A Delsarte–Yudin test of the cross-polytope in 8 dimensions as a ground state of 1/r on S⁷

N = 16 classical particles lie on the unit sphere in ℝ⁸, and r is the chord between two. The energy E sums 1/r over all 120 pairs, and E₀ is its minimum. The candidate is the vectors in ℝ⁸ with 1 entry ±1 and any others 0, normalized.

Bounds are rounded outwards (lower ones down, upper ones up).

A vector that shares j nonzero positions with a given one, i of them with the opposite sign, can be chosen in C(1, j) C(j, i) C(7, 1 − j) 2^(1 − j) ways, and the inner product is j − 2i.

With t = x·y = 1 − r²/2, a pair has f(t) = 1/(2 − 2t)^(1/2). The zonal polynomials of S⁷ are P₁ = t, P₂ = (8t² − 1)/7, P₃ = (10t³ − 3t)/7, P₄ = (40t⁴ − 20t² + 1)/21, … Decimals are calculated from unrounded values, and then rounded.
t | partners n | f | P₂ | P₃ | P₄
−1 | 1 | 0.5 | 1 | −1 | 1
0 | 14 | 0.70710678 | −1/7 | 0 | 1/21
So E/N = ½ Σ n f = 5.1997475. The candidate's structure factors S_k = 1 + Σ n P_k are S₁ = 0, S₂ = 0, S₃ = 0, S₄ = 8/3, so it's a 3-design. Any configuration's S_k are sums of squares, and for h = Σ c_k P_k,
2E/N = 16c₀ − h(1) + Σ n (f − h) + Σ_(k≥1) c_k S_k.
A bound needs h ≤ f and c₁, c₂, … ≥ 0.

Equality needs h to touch f at each of the candidate's values of t, tangentially except at −1. That takes degree 2, which the design's strength covers. The divided differences of f at −1, 0, 0 are
order 0: 0.5, 0.70710678, 0.70710678
order 1: 0.20710678, 0.35355339
order 2: 0.14644661
Newton's products expand as
t + 1 = 1 + P₁
(t + 1)t = 1/8 + P₁ + (7/8) P₂
So h = 0.72541261 + 0.35355339 P₁ + 0.12814078 P₂. The slack f − h = (t + 1)t² f⁽³⁾(ξ)/6 is nonnegative, like every derivative of f.

Hence E₀/N ≥ (16c₀ − h(1))/2 ≈ (16 × 0.72541261 − 1.2071068)/2. Both slack sums vanish exactly on the candidate, so it is a ground state, and 5.199747 ≤ E₀/N ≤ 5.199748. Newton's products have no negative coefficient on P₁, P₂, …, so the proof works for every f with nonnegative derivatives: the candidate is universally optimal in Cohn and Kumar's sense.

Lower degrees give 5.134 (degree 1, contacts at −0.067).